Three Coulomb attractions of strengths 6, 1 and 2 between masses 1, 6 and 12

In the 3D continuum (ħ = 1), three particles with masses 1, 6 and 12 have
H = p₁²/2 + p₂²/12 + p₃²/24 − 6/r₁₂ − 1/r₁₃ − 2/r₂₃.
E is the bottom of the spectrum at zero total momentum.

Final and intermediate bounds are rounded outwards (lower ones down, upper ones up), with their coefficients rounded in the safe direction and the minima after the result to the nearest. Gaps come from the printed bounds.

1. Pairs. If the momentum k is conjugate to a separation r, then ak² − g/r is a hydrogen atom, so at least −g²/(4a). A sum of such terms is at least the sum of their minima. If each particle splits its kinetic energy equally among its pairs, they get a = 7/24, 13/48, 1/16, and E ≥ −(36/(7/24) + 1/(13/48) + 4/(1/16))/4 = −4348/91 ≥ −47.79.

2. Pairs at zero total momentum. Each of these momenta is conjugate to its pair's separation, and is squared using p₁ + p₂ + p₃ = 0:
k₁₂ = 7p₁/8 − p₂/8, k₁₂² = 7p₁²/8 + p₂²/8 − 7p₃²/64
k₁₃ = 0.8p₁ − p₃/5, k₁₃² = 0.8p₁² − 0.16p₂² + p₃²/5
k₂₃ = 0.3p₂ − 0.7p₃, k₂₃² = −0.21p₁² + 0.3p₂² + 0.7p₃²
The kinetic energy is at least 0.513k₁₂² + 0.093k₁₃² + 0.113k₂₃², term by term:
p₁²: (7/8)·0.513 + 0.8·0.093 − 0.21·0.113 ≤ 1/2
p₂²: (1/8)·0.513 − 0.16·0.093 + 0.3·0.113 ≤ 1/12
p₃²: −(7/64)·0.513 + 0.2·0.093 + 0.7·0.113 ≤ 1/24
So E ≥ −(36/0.513 + 1/0.093 + 4/0.113)/4 ≥ −29.09.

3. Local energy. The positive ψ = exp(−36r₁₂/7 − 12r₁₃/13 − 8r₂₃) cancels every 1/r, and by Barta's inequality E is at least the least value of
Hψ/ψ = −108/7 − 6/13 − 8 − (432/91)·cos θ₁ − (48/7)·cos θ₂ − (8/13)·cos θ₃,
where θᵢ is the triangle's angle at i. With unit vectors eᵢ along the opposite sides, taken round the triangle, Σ wᵢ cos θᵢ = w₁w₂w₃(Σ 1/wᵢ² − |Σ eᵢ/wᵢ|²)/2. Here that vector's length is at least 13/8 − 7/48 − 91/432 ≥ 0, so the cosine terms are largest on a line with particle 3 in the middle, where they give 48/7 + 432/91 − 8/13 = 1000/91. So E ≥ −34.88.

4. A trial state. Any state's mean energy bounds E from above. Put r₁₂ = x + y, r₁₃ = x + z, r₂₃ = y + z, with volume r₁₂r₁₃r₂₃ dx dy dz. For the weight exp(−αx − βy − γz), let Π = αβγ. In units of 1/Π³, the overlap (the integral of 1) is 2(α + β + γ)(αβ + αγ + βγ) − 4Π, and the integral of 1/r₁₂ is 2α²β² + (α + β + γ)Π. By parts, ψ = e^(−F) has ⟨p²⟩ = ⟨∇²F⟩/2. Take ψ = exp(−5r₁₂/2 − r₁₃ − 9r₂₃/2).
ψ² has (α, β, γ) = (7, 14, 11), Π = 1078 and overlap 2·32·329 − 4·1078 = 16744. 1/r₁₂ gives 2·98² + 34496 = 53704, 1/r₁₃ gives 2·77² + 34496 = 46354 and 1/r₂₃ gives 2·154² + 34496 = 81928.
Then p₁² gives (5/2)·53704 + 46354 = 180614, p₂² gives (5/2)·53704 + (9/2)·81928 = 502936 and p₃² gives 46354 + (9/2)·81928 = 415030. The kinetic energy is (1/2)·180614 + (1/12)·502936 + (1/24)·415030 = 598045/4 and the net attraction is 6·53704 + 46354 + 2·81928 = 532434.
Multiplying the exponents by λ gives ⟨H⟩ ≤ 8.9293λ² − 31.798λ. At λ ≈ 1.781, E ≤ −31.798²/(4·8.9293) ≤ −28.30.

Result: −29.09 ≤ E ≤ −28.30. Relative to the trial state's total binding, 28.30, the gaps are 68.9% (equal shares), 2.8% (tuned shares) and 23.3% (local energy). A large basis gives −28.42 (uncertified), 0.67 above the lower bound and 0.12 below the upper.

In the trial state at λ = 1.781, ⟨p₁²⟩ ≈ 34.215, ⟨p₂²⟩ ≈ 95.276 and ⟨p₃²⟩ ≈ 78.623. The pair terms of step 2 then average:
12: 0.513·33.248 − 6·5.7123 ≈ −17.22, against the minimum −17.54
13: 0.093·27.852 − 4.9305 ≈ −2.34, against the minimum −2.69
23: 0.113·76.434 − 2·8.7144 ≈ −8.79, against the minimum −8.85

Second case. Three particles with masses 1, 6 and 12 have
H = p₁²/2 + p₂²/12 + p₃²/24 − 6/r₁₂ − 1/r₁₃ − 3/r₂₃.

1. Pairs. If each particle splits its kinetic energy equally among its pairs, they get a = 7/24, 13/48, 1/16, and E ≥ −(36/(7/24) + 1/(13/48) + 9/(1/16))/4 = −6168/91 ≥ −67.79.

2. Pairs at zero total momentum.
k₁₂ = 0.9p₁ − p₂/10, k₁₂² = 0.9p₁² + p₂²/10 − 0.09p₃²
k₁₃ = 0.9p₁ − p₃/10, k₁₃² = 0.9p₁² − 0.09p₂² + p₃²/10
k₂₃ = p₂/3 − 2p₃/3, k₂₃² = −2p₁²/9 + p₂²/3 + 2p₃²/3
The kinetic energy is at least 0.506k₁₂² + 0.0785k₁₃² + 0.119k₂₃², term by term:
p₁²: 0.9·0.506 + 0.9·0.0785 − (2/9)·0.119 ≤ 1/2
p₂²: 0.1·0.506 − 0.09·0.0785 + (1/3)·0.119 ≤ 1/12
p₃²: −0.09·0.506 + 0.1·0.0785 + (2/3)·0.119 ≤ 1/24
So E ≥ −(36/0.506 + 1/0.0785 + 9/0.119)/4 ≥ −39.88.

3. Local energy. The positive ψ = exp(−36r₁₂/7 − 12r₁₃/13 − 12r₂₃) cancels every 1/r, and by Barta's inequality E is at least the least value of
Hψ/ψ = −108/7 − 6/13 − 18 − (432/91)·cos θ₁ − (72/7)·cos θ₂ − (12/13)·cos θ₃,
where θᵢ is the triangle's angle at i. With unit vectors eᵢ along the opposite sides, taken round the triangle, Σ wᵢ cos θᵢ = w₁w₂w₃(Σ 1/wᵢ² − |Σ eᵢ/wᵢ|²)/2. Here that vector's length is at least 13/12 − 7/72 − 91/432 ≥ 0, so the cosine terms are largest on a line with particle 3 in the middle, where they give 72/7 + 432/91 − 12/13 = 1284/91. So E ≥ −48.

4. A trial state. Take ψ = exp(−r₁₂ − r₁₃/2 − 3r₂₃).
ψ² has (α, β, γ) = (3, 8, 7), Π = 168 and overlap 2·18·101 − 4·168 = 2964. 1/r₁₂ gives 2·24² + 3024 = 4176, 1/r₁₃ gives 2·21² + 3024 = 3906 and 1/r₂₃ gives 2·56² + 3024 = 9296.
Then p₁² gives 4176 + (1/2)·3906 = 6129, p₂² gives 4176 + 3·9296 = 32064 and p₃² gives (1/2)·3906 + 3·9296 = 29841. The kinetic energy is (1/2)·6129 + (1/12)·32064 + (1/24)·29841 = 55839/8 and the net attraction is 6·4176 + 3906 + 3·9296 = 56850.
Multiplying the exponents by λ gives ⟨H⟩ ≤ 2.3549λ² − 19.180λ. At λ ≈ 4.072, E ≤ −19.180²/(4·2.3549) ≤ −39.05.

Result: −39.88 ≤ E ≤ −39.05. Relative to the trial state's total binding, 39.05, the gaps are 73.6% (equal shares), 2.1% (tuned shares) and 22.9% (local energy). A large basis gives −39.18 (uncertified).

In the trial state at λ = 4.072, ⟨p₁²⟩ ≈ 34.287, ⟨p₂²⟩ ≈ 179.37 and ⟨p₃²⟩ ≈ 166.94. The pair terms of step 2 then average:
12: 0.506·33.771 − 6·5.7371 ≈ −17.33, against the minimum −17.79
13: 0.0785·31.409 − 5.3661 ≈ −2.90, against the minimum −3.18
23: 0.119·163.46 − 3·12.771 ≈ −18.86, against the minimum −18.91

Third case. Three particles with masses 1, 6 and 12 have
H = p₁²/2 + p₂²/12 + p₃²/24 − 6/r₁₂ − 2/r₁₃ − 1/r₂₃.

1. Pairs. If each particle splits its kinetic energy equally among its pairs, they get a = 7/24, 13/48, 1/16, and E ≥ −(36/(7/24) + 4/(13/48) + 1/(1/16))/4 = −3508/91 ≥ −38.55.

2. Pairs at zero total momentum.
k₁₂ = 0.79p₁ − 0.21p₂, k₁₂² = 0.79p₁² + 0.21p₂² − 0.1659p₃²
k₁₃ = 0.6p₁ − 0.4p₃, k₁₃² = 0.6p₁² − 0.24p₂² + 0.4p₃²
k₂₃ = p₂/3 − 2p₃/3, k₂₃² = −2p₁²/9 + p₂²/3 + 2p₃²/3
The kinetic energy is at least 0.505k₁₂² + 0.194k₁₃² + 0.0715k₂₃², term by term:
p₁²: 0.79·0.505 + 0.6·0.194 − (2/9)·0.0715 ≤ 1/2
p₂²: 0.21·0.505 − 0.24·0.194 + (1/3)·0.0715 ≤ 1/12
p₃²: −0.1659·0.505 + 0.4·0.194 + (2/3)·0.0715 ≤ 1/24
So E ≥ −(36/0.505 + 4/0.194 + 1/0.0715)/4 ≥ −26.48.

3. Local energy. The positive ψ = exp(−36r₁₂/7 − 24r₁₃/13 − 4r₂₃) cancels every 1/r, and by Barta's inequality E is at least the least value of
Hψ/ψ = −108/7 − 24/13 − 2 − (864/91)·cos θ₁ − (24/7)·cos θ₂ − (8/13)·cos θ₃,
where θᵢ is the triangle's angle at i. With unit vectors eᵢ along the opposite sides, taken round the triangle, Σ wᵢ cos θᵢ = w₁w₂w₃(Σ 1/wᵢ² − |Σ eᵢ/wᵢ|²)/2. Here that vector's length is at least 13/8 − 91/864 − 7/24 ≥ 0, so the cosine terms are largest on a line with particle 3 in the middle, where they give 864/91 + 24/7 − 8/13 = 160/13. So E ≥ −31.59.

4. A trial state. Take ψ = exp(−5r₁₂/2 − r₁₃ − 3r₂₃).
ψ² has (α, β, γ) = (7, 11, 8), Π = 616 and overlap 2·26·221 − 4·616 = 9028. 1/r₁₂ gives 2·77² + 16016 = 27874, 1/r₁₃ gives 2·56² + 16016 = 22288 and 1/r₂₃ gives 2·88² + 16016 = 31504.
Then p₁² gives (5/2)·27874 + 22288 = 91973, p₂² gives (5/2)·27874 + 3·31504 = 164197 and p₃² gives 22288 + 3·31504 = 116800. The kinetic energy is (1/2)·91973 + (1/12)·164197 + (1/24)·116800 = 258145/4 and the net attraction is 6·27874 + 2·22288 + 31504 = 243324.
Multiplying the exponents by λ gives ⟨H⟩ ≤ 7.1485λ² − 26.952λ. At λ ≈ 1.885, E ≤ −26.952²/(4·7.1485) ≤ −25.40.

Result: −26.48 ≤ E ≤ −25.40. Relative to the trial state's total binding, 25.40, the gaps are 51.8% (equal shares), 4.3% (tuned shares) and 24.4% (local energy). A large basis gives −25.53 (uncertified).

In the trial state at λ = 1.885, ⟨p₁²⟩ ≈ 36.199, ⟨p₂²⟩ ≈ 64.624 and ⟨p₃²⟩ ≈ 45.970. The pair terms of step 2 then average:
12: 0.505·34.542 − 6·5.8199 ≈ −17.48, against the minimum −17.82
13: 0.194·24.598 − 2·4.6536 ≈ −4.54, against the minimum −5.15
23: 0.0715·44.144 − 6.5779 ≈ −3.42, against the minimum −3.50